An electron in a nanocrystal of tetrahedral symmetry with 22 facets

In nm, the crystal is cut out by x ≤ 5, x + y ≤ 7 and x + y + z ≤ 8, with their images under permutations of x, y and z and changes of two signs. Bound the lowest eigenvalue λ of the continuum −∇² with hard walls, and the confinement energy 38.1λ/m meV for an effective mass of m = 0.2 electron masses.

Bounds are rounded outwards (lower ones down, upper ones up). Gaps, percentages and energies in meV come from the printed bounds.

facet | copies | corners | area | distance from (0, 0, 0) | copies×area/distance
x = 5 | 6 | (5, −2, −1), (5, −1, −2), (5, 2, −2), (5, 2, 1), (5, 1, 2), (5, −2, 2) | 15 | 5 | 18
x + y = 7 | 12 | (5, 2, −2), (7/2, 7/2, −7/2), (2, 5, −2), (2, 5, 1), (5, 2, 1) | 45√2/4 | 7√2/2 | 270/7
x + y + z = 8 | 4 | (5, 1, 2), (5, 2, 1), (2, 5, 1), (1, 5, 2), (1, 2, 5), (2, 1, 5) | 11√3 | 8√3/3 | 33/2

The volume is 150 + 315 + 352/3 = 1747/3, and a ball of that volume has a lower level (Faber–Krahn), so λ ≥ 0.3677. A trial state that is constant on scaled copies of the surface gives λ ≤ π²Σ(area/distance)/(3×volume) ≈ π²×73.071/(3×582.33), at most 0.4129.

The section at height z or −z has the area S = 82 for 0 ≤ z ≤ 1, 87 − 4z − z² for 1 ≤ z ≤ 2, 111 − 16z − z² for 2 ≤ z ≤ 7/2 and 160 − 44z + 3z² for 7/2 ≤ z ≤ 5. By Faber–Krahn in the plane it costs at least V = (2.4048255…)²π/S, so the lowest level of −f″ + Vf is a lower bound. With each slab's least V, integrate −f″ + Vf = 0.346f downwards from f(5) = 0:

down to z | largest S | V ≥ | −f′/f
4.75 | 18.69 | 0.972 | 4.05
4.5 | 22.75 | 0.798 | 2.08
4.25 | 27.19 | 0.668 | 1.42
4 | 32.00 | 0.567 | 1.09
3.75 | 37.19 | 0.488 | 0.886
3.5 | 42.75 | 0.424 | 0.742
3.25 | 48.44 | 0.375 | 0.632
3 | 54.00 | 0.336 | 0.543
2.75 | 59.44 | 0.305 | 0.469
2.5 | 64.75 | 0.280 | 0.405
2.25 | 69.94 | 0.259 | 0.348
2 | 75.00 | 0.242 | 0.296
1.75 | 76.94 | 0.236 | 0.250
1.5 | 78.75 | 0.230 | 0.208
1.25 | 80.44 | 0.225 | 0.169
1 | 82.00 | 0.221 | 0.132
0.75 | 82.00 | 0.221 | 0.097
0.5 | 82.00 | 0.221 | 0.064
0.25 | 82.00 | 0.221 | 0.033
0 | 82.00 | 0.221 | 0.0013

With no node and f still growing at the middle, λ ≥ 0.346. Among states even under x ↔ y and x ↔ −y, Liu's Crouzeix–Raviart bound (12566 faces) puts the first two levels above 0.350 and 0.664. Given the second, Lehmann–Goerisch turns each Ritz upper bound into a lower one, here with polynomials on 70 tetrahedra:

degree | functions | lower | upper | gap/upper | time
2 | 72 | 0.359 | 0.392 | 8.4% | 20 ms
3 | 265 | 0.3767 | 0.3783 | 0.42% | 30 ms
4 | 656 | 0.37746 | 0.37782 | 0.095% | 80 ms
6 | 2312 | 0.377647 | 0.377706 | 0.016% | 0.4 s

With 0.377647 ≤ λ ≤ 0.377706, the energy is 71.941 to 71.953 meV, of which Faber–Krahn proves 97% and the slices 92%. The lowest level that is odd under x ↔ y lies in [0.7672, 0.7688], by the same method, so it is 74.19 to 74.52 meV higher.